Two electrons in a prolate quantum dot

Two electrons in a trap with frequencies 1.5, 1.5 and 1 have the relative Hamiltonian H = p² + ¼[2.25(x² + y²) + z²] + λ/r on ℝ³, in oscillator units, with λ = 6. E₁ ≤ E₂ ≤ … are its triplet levels that are even in z, with angular momentum 1 about that axis.

Bounds, including ρ, are rounded outwards (lower ones down, upper ones up). Gaps come from the printed numbers.

At λ = 0, the levels (i + ½) + 1.5(j + 1), with i even and j = 1, 3, …, begin with 3.5 at (0, 1), 5.5 at (2, 1), 6.5 at (0, 3), 7.5 at (4, 1), 8.5 at (2, 3), 9.5 at (0, 5), 9.5 at (6, 1) and 10.5 at (4, 3). The tangent 6/r ≥ 9/2.43 − 3r²/2.43³ takes 0.8363 off each squared trap frequency, leaving modes 0.40460 and 1.18899. So E₁ ≥ 6.283 from 3.70370 + 0.5 × 0.40460 + 2 × 1.18899 and E₂ ≥ 7.093 from 3.70370 + 2.5 × 0.40460 + 2 × 1.18899.

Trial functions are rᵏ Y(l, m = 1) exp(−0.3r²), with θ the angle from the z axis and |l| ≤ k ≤ D. H sends rᵏ to [l(l + 1) − k(k + 1)]rᵏ⁻² + λrᵏ⁻¹ + (1.2k + 1.8)rᵏ + (0.2025 − 0.3125 cos²θ)rᵏ⁺², and between l = 1, 3 and 5, cos²θ has diagonal 1/5, 7/15, 19/39 and couplings √(8/175) and √(40/693).

Levels rise with λ, and if Eₙ₊₁ ≥ ρ, a state with mean η < ρ and variance σ² proves Eₙ ≥ η − σ²/(ρ − η). So start from E₈ ≥ 10.5, and raise λ while the Ritz value of E₇ (D = 28) stays under that.
λ | Ritz values just below η | η − σ²/(ρ − η) | from here on
2 | 7.53, 8.22, 9.24, 10.14 | 10.4425 − (5.2×10⁻¹⁶)/(10.5 − 10.4425) | E₇ ≥ 10.442
2.8 | 6.66, 7.93, 8.50, 9.54 | 10.3983 − (2.2×10⁻¹⁴)/(10.442 − 10.3983) | E₆ ≥ 10.398
5.1 | 6.28, 7.56, 8.98, 9.32 | 10.3525 − (9.6×10⁻¹⁸)/(10.398 − 10.3525) | E₅ ≥ 10.352
6 | 6.70, 7.90, 9.35 | 9.6408 − (3.2×10⁻¹⁶)/(10.352 − 9.6408) | E₄ ≥ 9.64

At λ = 6, take ρ = 9.64. On the lowest three Ritz vectors, each negative eigenvalue μ of H − ρ against (H − ρ)² gives one of Lehmann's lower bounds ρ + 1/μ, from E₃ down. E₁'s gap is relative to its Coulomb shift 3.20.
D | functions | E₃ | E₂ | E₁ | σ² for E₁ | gap | time
4 | 6 | [7.83, 9.48] | [6.99, 8.13] | [6.690, 6.716] | 0.043 | 0.81% | 8 ms
6 | 12 | [9.15, 9.38] | [7.873, 7.925] | [6.7013, 6.7028] | 0.0039 | 0.047% | 10 ms
8 | 20 | [9.298, 9.354] | [7.8999, 7.9046] | [6.701961, 6.702030] | 0.00020 | 0.0022% | 10 ms
12 | 42 | [9.34988, 9.35030] | [7.9033001, 7.9033094] | [6.702004029, 6.702004099] | 2.0×10⁻⁷ | 2.2×10⁻⁶% | 30 ms
For E₁ alone, ρ = 7.093 would have served too. E₁'s trial state has weights 0.8974, 0.0980, 0.0045, 0.0001 in l = 1, 3, 5, 7, and under 0.0001 in each other l.